Quantum Max Cut on a graph with 7 vertices and 12 edges

On 7 qubits, hᵢⱼ = (1 − SWAPᵢⱼ)/2 projects on a singlet. Bound the top eigenvalue λ of Σ hᵢⱼ over the 12 edges 1–2, 1–4, 2–3, 2–4, 2–5, 2–7, 3–4, 4–5, 4–6, 4–7, 5–6, 6–7.

Bounds are rounded outwards (lower ones down, upper ones up). Percentages come from the printed bounds, and the share of λ that the matching achieves is rounded down.

Any state's score bounds λ from below. A maximum cut, {1,3,5,7} | {2,4,6}, misses 2–4, 4–6, and scores 10/2 as a product state. Singlets on the matching 1–4, 2–7, 5–6 leave 1/4 on the other edges, and score 3 + 9/4 = 5.25.

From above, a star of d edges has Σh ≤ (d+1)/2, so the positive parts of 2⟨h⟩ − 1 form a fractional matching. Its dual, yᵢ + yⱼ ≥ 1 with y = 1 on {2,4,6} (0 elsewhere), gives λ ≤ (12 + 3)/2 = 7.5.

Squares of Hermitian operators are nonnegative, and expand by h² = h and {hᵢⱼ, hᵢₖ} = (hᵢⱼ + hᵢₖ − hⱼₖ)/2.
  (5 − 2(h₁₂ + h₂₃ + h₂₄ + h₂₅ + h₂₇))² = 25 − 8(h₁₂ + h₂₃ + h₂₄ + h₂₅ + h₂₇) − 2(h₁₃ + h₁₄ + h₁₅ + h₁₇ + h₃₄ + h₃₅ + h₃₇ + h₄₅ + h₄₇ + h₅₇), weight 7
  (7 − 3(h₁₄ + h₃₄) − 2(h₄₅ + h₄₇) − h₄₆)² = 49 − 21(h₁₄ + h₃₄) − 15(h₄₅ + h₄₇) − 8h₄₆ − 4.5h₁₃ − 3(h₁₅ + h₁₇ + h₃₅ + h₃₇) − 1.5(h₁₆ + h₃₆) − (h₅₆ + h₆₇) − 2h₅₇, weight 2
  (5 − 2h₄₆ − 3(h₅₆ + h₆₇))² = 25 − 10h₄₆ − 13.5(h₅₆ + h₆₇) − 3(h₄₅ + h₄₇) − 4.5h₅₇, weight 4
The weighted sum is ≥ 0, with constant 7×25 + 2×49 + 4×25 = 373. Dropping non-edges, each coefficient of −h should reach 56:
  1–2, 2–3: 7×8 = 56
  1–4, 3–4: 7×2 + 2×21 = 56
  2–4: 7×8 = 56
  2–5, 2–7: 7×8 = 56
  4–5, 4–7: 7×2 + 2×15 + 4×3 = 56
  4–6: 2×8 + 4×10 = 56
  5–6, 6–7: 2×1 + 4×13.5 = 56
So λ ≤ 373/56 < 6.6608.

Diagonalization certifies 6.42976 ≤ λ ≤ 6.42977. Measured from the lower end, the stars are 17% off and these squares 3.6%. At level k of a hierarchy, a semidefinite program finds the best sum of squares of degree-k polynomials in Paulis or swaps:
  Pauli level 1 (12 moments): λ ≤ 9.0001, 40% off
  swap level 1 (53 moments): λ ≤ 6.4335, 0.058% off
  Pauli level 2 (53 moments): λ ≤ 6.43021, 0.0070% off
  swap level 2 (89 moments, 0.4 s): λ ≤ 6.42977, <0.001% off

Uncertified ⟨h⟩ at swap level 1 (in brackets, the top eigenstate), for one edge of each symmetry class: 0.63 (0.63) on 1–2, 0.68 (0.68) on 1–4, 0.01 (0.004) on 2–4, 0.60 (0.60) on 2–5, 0.53 (0.53) on 4–5, 0.07 (0.07) on 4–6, 0.74 (0.74) on 5–6.

Total spin 7/2 scores 0. For each lower total spin S, the top eigenvalue, and its bound from swap level 1 with ⟨hS²⟩ = S(S+1)⟨h⟩ imposed:
  S = 5/2, irrep [6,1], dimension 7 − 1 = 6: 3.5; bound 3.501
  S = 3/2, irrep [5,2], dimension 21 − 7 = 14: x/2 ≈ 5.618, where x² − 18x + 76 = 0; bound 5.619
  S = 1/2, irrep [4,3], dimension 35 − 21 = 14: x/2 ≈ 6.430, where x³ − 28x² + 251x − 724 = 0; bound 6.431
Only S = 1/2 has a bound reaching λ.

By the printed squares alone, the matching achieves 5.25/6.6608 ≥ 78.8% of λ.